Weighted Anderson clusters for a spin-½ Heisenberg strip with four sites, one triangle and one pendant spin per cell

Each cell n ∈ ℤ has spins aₙ, bₙ, cₙ and dₙ of length ½ (ħ = 1), and

H = Σₙ [aₙ·bₙ + aₙ·dₙ + dₙ·aₙ₊₁ + bₙ·cₙ + dₙ·dₙ₊₁].

Bound the ground-state energy per cell, e, by sharing each coupling among its copies in a finite cluster, equally and then optimally.

Gaps come from the printed, rounded bounds.

If the translates of K add up to H, then e is at least K's lowest level. All bounds are verified and rounded outwards. On the consecutive sites d₁, a₂, b₂, c₂, d₂ (written d₁…d₂), equal shares give

K = a₂·b₂ + a₂·d₂ + d₁·a₂ + b₂·c₂ + d₁·d₂.

The sectors of K begin at −1.75 for total spin ½ (5 multiplets), −0.835 for 3/2 (4) and 1.25 for 5/2 (1). So e ≥ −1.75.

On d₁…d₃, equal shares give

K = (1/2) (a₂·b₂ + a₃·b₃ + a₂·d₂ + a₃·d₃ + d₁·a₂ + d₂·a₃ + b₂·c₂ + b₃·c₃ + d₁·d₂ + d₂·d₃).

The sectors of K begin at −1.7024 for total spin ½ (42 multiplets), −1.519 for 3/2 (48), −0.886 for 5/2 (27), −0.056 for 7/2 (8) and 1.25 for 9/2 (1). So e ≥ −1.703.

The lowest multiplet has ⟨a₂·d₂⟩ = 0.08 and ⟨a₃·d₃⟩ = −0.35; ⟨d₁·a₂⟩ = −0.35 and ⟨d₂·a₃⟩ = 0.08. To first order, moving part of a positive coupling to a copy with a higher mean raises the level. Optimizing and rounding gives

K = 0.5 a₂·b₂ + 0.5 a₃·b₃ + 0.6 a₂·d₂ + 0.4 a₃·d₃ + 0.4 d₁·a₂ + 0.6 d₂·a₃ + 0.5 b₂·c₂ + 0.5 b₃·c₃ + 0.5 d₁·d₂ + 0.5 d₂·d₃.

The sectors of K begin at −1.6724 for total spin ½, −1.601 for 3/2, −0.971 for 5/2, −0.191 for 7/2 and 1.25 for 9/2. So e ≥ −1.673. This cluster's −1.672 in the table below uses the shares before rounding.

Matrix-product states of bond dimension χ give e ≤ −1.543 (χ = 2), −1.632 (χ = 4), −1.637 (χ = 8) and −1.638 (χ = 16 to 48). For 13 of the 30 clusters tried, picked by their results, the table has the lower bound with equal shares, that level's total spin, and the bound with optimized shares. A gap is the distance to −1.638 as a fraction of |e| ≈ 1.638.

cluster | spins | states | equal shares | total spin | gap | optimized | gap | time
d₁…d₂ | 5 | 32 | −1.75 | ½ | 6.8% | −1.75 | 6.8% | 0.01 s
c₁…d₂ | 6 | 64 | −1.75 | degenerate | 6.8% | −1.75 | 6.8% | 0.01 s
c₁…a₃ | 7 | 128 | −1.905 | degenerate | 16% | −1.75 | 6.8% | 0.03 s
a₁…d₂ | 8 | 256 | −1.900 | 1 | 16% | −1.75 | 6.8% | 0.04 s
d₁…d₃ | 9 | 512 | −1.703 | ½ | 4.0% | −1.672 | 2.1% | 0.04 s
d₁…a₄ | 10 | 1024 | −1.806 | 1 | 10% | −1.672 | 2.1% | 0.2 s
a₁…c₃ | 11 | 2048 | −1.958 | ½ | 20% | −1.75001 | 6.8% | 0.2 s
b₁…d₃ | 11 | 2048 | −1.781 | ½ | 8.7% | −1.672 | 2.1% | 0.2 s
c₁…a₄ | 11 | 2048 | −1.806 | degenerate | 10% | −1.672 | 2.1% | 0.2 s
d₁…b₄ | 11 | 2048 | −1.903 | ½ | 16% | −1.672 | 2.1% | 0.3 s
a₁…d₃ | 12 | 4096 | −1.794 | 0 | 9.5% | −1.672 | 2.1% | 0.5 s
d₁…d₄ | 13 | 8192 | −1.682 | ½ | 2.7% | −1.653 | 0.92% | 0.5 s
c₁…d₄ | 14 | 16384 | −1.682 | degenerate | 2.7% | −1.653 | 0.92% | 2 s

So −1.653 ≤ e ≤ −1.638. The lower bound comes from the row d₁…d₄, by a separate certificate that is not printed. Optimized, d₁…d₃ already beats the −1.682 of 13 spins with equal shares. The cluster a₁…c₃, which cuts d₀·a₁, d₀·d₁ on the left and a₃·d₃, d₂·d₃ on the right, leaves an optimized gap of 0.11201, which is 3.3 times the 0.034 of d₁…b₄, which cuts a₁·d₁, d₀·d₁ on the left and a₄·d₄, b₄·c₄, d₃·d₄ on the right.

On d₁…d₄, the rounded shares below, listed from left to right, prove e ≥ −1.655. This cluster's −1.653 in the table above uses the shares before rounding. At the optimum, some state of the lowest level gives all copies of a term one mean. The means are uncertified.

term | copies' means at equal shares | new shares | common mean at the optimum | trial state
aₙ·bₙ | −0.35, −0.43, −0.35 | 0.34, 0.32, 0.34 | −0.331 | −0.312
aₙ·dₙ | 0.05, −0.11, −0.51 | 0.35, 0.37, 0.28 | −0.267 | −0.608
dₙ·aₙ₊₁ | −0.51, −0.11, 0.05 | 0.28, 0.37, 0.35 | −0.267 | 0.021
bₙ·cₙ | −0.61, −0.55, −0.61 | 0.35, 0.3, 0.35 | −0.623 | −0.638
dₙ·dₙ₊₁ | −0.25, −0.50, −0.25 | 0.3, 0.4, 0.3 | −0.164 | −0.102

Periodic rings have the uncertified energies per cell −1.6644 for 3 cells (below [−1.653, −1.638]) and −1.6476 for 4 (inside).

With coupling J on dₙ·dₙ₊₁, the cluster d₁…d₃ has these rounded best shares. The upper bounds use χ ≤ 16.

J | equal-share bound | shares of aₙ·bₙ | aₙ·dₙ | dₙ·aₙ₊₁ | bₙ·cₙ | dₙ·dₙ₊₁ | e ≥ | e ≤
0.25 | −1.767 | 0.5, 0.5 | 0.6, 0.4 | 0.4, 0.6 | 0.5, 0.5 | 0.125, 0.125 | −1.748 | −1.709
0.5 | −1.713 | 0.5, 0.5 | 0.6, 0.4 | 0.4, 0.6 | 0.5, 0.5 | 0.25, 0.25 | −1.699 | −1.668
1.5 | −1.935 | 0.5, 0.5 | 0.65, 0.35 | 0.35, 0.65 | 0.5, 0.5 | 0.75, 0.75 | −1.849 | −1.757
2 | −2.174 | 0.5, 0.5 | 0.65, 0.35 | 0.35, 0.65 | 0.5, 0.5 | 1, 1 | −2.073 | −1.951